A moment bootstrap for the Kondo–Hubbard model on the square lattice of columnar dimers at n = 1

Spin-½ electrons move on an infinite two-dimensional lattice with sites A and B in each cell. Each site i also has a localized spin ½, labelled i′. Each cell's bonds, with the far end's cell offset in brackets, are of three types:
  α (dimers): A–B, with t = 1
  β (between dimers): B–A(1,0), with t = 0.8
  γ (between dimers): A–A(0,1), B–B(0,1), with t = 0.8
Each site has four bonds.

  H = −Σ_bonds t T_ij + Σ_sites [(U/2) q_i² + J_K S_i·S_i′],

with T_ij = Σ_σ (c†_iσ c_jσ + h.c.), q_i = n_i − 1 and S_i the spin at i. Here U = 3 and J_K = −4. There is n = 1 electron per site, and e is the ground-state energy per site. Which families of operators raise the lower bound on e most?

Bounds on e are rounded outwards (lower ones down, upper ones up). Gaps and percentages come from the rounded bounds.

For any operators O_a, the matrix ⟨O_a† O_b⟩ is positive semidefinite. The expectation values (moments) of a ground state averaged over the symmetries of H, particle–hole included, obey this. So the least energy of all symmetric moments that do, and that have the given density, is a lower bound, which a sum of squares certifies. Sites are named by position, so B10 is site B of cell (1,0). The equation of motion
  [c↑(A11), H] = −0.8 [c↑(B01) + c↑(A10) + c↑(A12)] + 3(n↓(A11) − ½) c↑(A11) − c↑(B11) − 2(S(A11′)·σ c(A11))↑
suggests which O to try, with σ the Pauli matrices.

Positive density matrices on single bonds, kept throughout, give e ≥ −3.1008. At that optimum the amplitudes g = ⟨c†_i↑ c_j↑⟩ around the unprimed orbital of a site have Σg² = 4 × 0.4448² ≈ 0.791, above Pauli's limit ⟨n↑⟩(1 − ⟨n↑⟩) = 0.500 × 0.500 ≈ 0.250. Operators are taken from windows: those of radius 0 to 2, counted in bonds, around the site A00 hold 1, 5 and 13 sites. Taking as O every c_i and c†_i in the largest window gives −2.3370. That optimum has Σg² = 4 × 0.22222² ≈ 0.198. The orbital is empty, spin up, spin down or doubly occupied with probabilities 0.0343, 0.4657, 0.4657 and 0.0343, for which Cauchy–Schwarz allows 0.4657(√0.0343 + √0.0343)² ≈ 0.064, so no state has these moments. Adding b_iσ = (2n_i,−σ − 1)c_iσ and S_i′ c_i gives −1.6483. With windows of radius 0, 1 and 2 this bound is −3.1008, −1.7163 and −1.6483.

Upper bounds come from trial states. Uncorrelated sites, filled at random so as to minimize just the on-site terms, have energy −1. A Fermi sea among frozen local spins (hardly any net spin) gives e ≤ −1.5028. Separate strips holding 3/4 of the bonds, in matrix-product states of bond dimension 50, give e ≤ −1.4336. A gap is the distance from a lower bound to −1.5028, relative to the energy −1 + 1.5028 = 0.5028 gained over the uncorrelated sites.

Each round now tries every remaining family and keeps the best. One-site operators fill the window of radius 2, and the others that of radius 1, which has 4 bonds. Here a pair i, j is a bond; a triple i, j, k is any three connected sites; l is two bonds from i. Adjoints and all spin components are included, and an index may be primed. A ground state also has ⟨[H, O]⟩ = 0, which is tried for number-conserving O of low degree whose equation needs no new moments. Trials above a size limit were skipped. Each entry is the rise of the rounded lower bound, in percent of the distance 0.1455 from −1.6483 to the upper bound, and 0 stands for anything under 0.05.
family | new moments at first | round 1 | round 2 | round 3 | round 4 | round 5 | round 6
{n_i, n_i², S_i S_i′, S_i, c†_i c_j} | 227 | 0 | 0 | 0 | 0.5 | kept | kept
{c_i c_i, c_i c_j} | 25 | 0 | 0 | 0 | 0 | 0.2 | 0
q_i c_j | 62 | 0 | 0.5 | 0.3 | 0.3 | 0.5 | kept
S_i c_j | 193 | 12.0 | kept | kept | kept | kept | kept
c†_i c_j c_j | 59 | 0.1 | 0.2 | 0.1 | 0.1 | 0.2 | 0.1
S_i S_j | 71 | 0 | 2.3 | 1.0 | kept | kept | kept
c†_i c_j c_k | 296 | 0 | 0.3 | 0.2 | 0.2 | 0.3 | not tried
q_i q_j c_k | 262 | 0 | 0 | 0 | 0 | 0.1 | not tried
c†_i c_l | 36 | 0 | 0 | 0 | 0 | 0.4 | 0.2
c_i c_l | 25 | 0 | 0 | 0 | 0 | 0 | 0
q_i c_l | 101 | 0 | 0.3 | 0.1 | 0.1 | 0.2 | 0.4
S_i c_l | 297 | 4.5 | 12.8 | kept | kept | kept | kept
⟨[H, O]⟩ = 0 | 0 | 0 | 0 | 0.1 | 0.1 | 0.3 | 0.2
Once S_i c_j is in, the gain from S_i c_l grows from 4.5% to 12.8%. Once S_i c_j is in, the gain from S_i S_j grows from 0% to 2.3%.

In the ladder each row adds to those above it. The last columns are some uncertified means at one optimum. Sums and limits use their unrounded values.
added | moments | largest matrix | seconds for this solve alone | lower bound | gap | S_i·S_i′ | q_i² | T_ij on α | T_ij on β | T_ij on γ | Σg² | its Cauchy–Schwarz limit
bonds only | 71 | 10 | <0.1 | −3.1008 | 318% | 0.142 | 0.329 | 1.779 | 1.779 | 1.779 | 0.791 | 0.221
c_i | 77 | 13 | <0.1 | −2.3370 | 166% | 0.232 | 0.069 | 0.889 | 0.889 | 0.889 | 0.198 | 0.064
{b_i, S_i′ c_i} | 130 | 39 | <0.1 | −1.6483 | 29% | 0.208 | 0.160 | 0.726 | 0.599 | 0.565 | 0.095 | 0.134
S_i c_j | 323 | 55 | 0.1 | −1.6308 | 25% | 0.203 | 0.167 | 0.734 | 0.616 | 0.569 | 0.098 | 0.139
S_i c_l | 634 | 79 | 0.4 | −1.6122 | 22% | 0.203 | 0.168 | 0.716 | 0.618 | 0.557 | 0.095 | 0.140
S_i S_j | 692 | 79 | 0.5 | −1.6108 | 21% | 0.203 | 0.166 | 0.715 | 0.613 | 0.555 | 0.094 | 0.139
{n_i, n_i², S_i S_i′, S_i, c†_i c_j} | 1169 | 79 | 1 | −1.6101 | 21% | 0.203 | 0.166 | 0.712 | 0.612 | 0.556 | 0.094 | 0.138
q_i c_j | 1261 | 87 | 1 | −1.6094 | 21% | 0.204 | 0.166 | 0.712 | 0.610 | 0.555 | 0.093 | 0.139
q_i c_l | 1351 | 99 | 1 | −1.6088 | 21% | 0.204 | 0.166 | 0.711 | 0.610 | 0.554 | 0.093 | 0.138
all the others at once | 2188 | 161 | 5 | −1.6066 | 21% | 0.203 | 0.171 | 0.705 | 0.614 | 0.565 | 0.095 | 0.141
A spin with four neighbours has Σ_j S_i·S_j ≥ −1.5. In the row 'c_i', the unprimed orbital of a site holds a spin with probability 0.931, which allows −1.397, yet the sum is −1.948. The later rows respect this to 0.01 on that orbital.

From the bound −1.6088 after round 6, leaving out {b_i, S_i′ c_i} costs 0.1801; c_i costs 0.1415; S_i c_j costs 0.0322; S_i c_l costs 0.0130; S_i S_j costs 0.0025; {n_i, n_i², S_i S_i′, S_i, c†_i c_j} costs 0.0011; q_i c_j costs 0.0010; q_i c_l costs 0.0006.

The gap 0.1038 of the best bound splits among the terms of H by the difference of their uncertified means:
term | coefficient per site | mean in the bound | in the best trial state | part of the gap
S_i·S_i′ | −4 | 0.2029 | 0.2099 | −0.0280
q_i² | 1.5 | 0.1705 | 0.1475 | −0.0345
T_ij on α bonds | −0.5 | 0.7054 | 0.6175 | 0.0440
T_ij on β bonds | −0.4 | 0.6143 | 0.4888 | 0.0502
T_ij on γ bonds | −0.8 | 0.5651 | 0.4751 | 0.0720
These approximate parts add up to 0.1037.

Result: −1.6066 ≤ e ≤ −1.5028, a gap of 21%.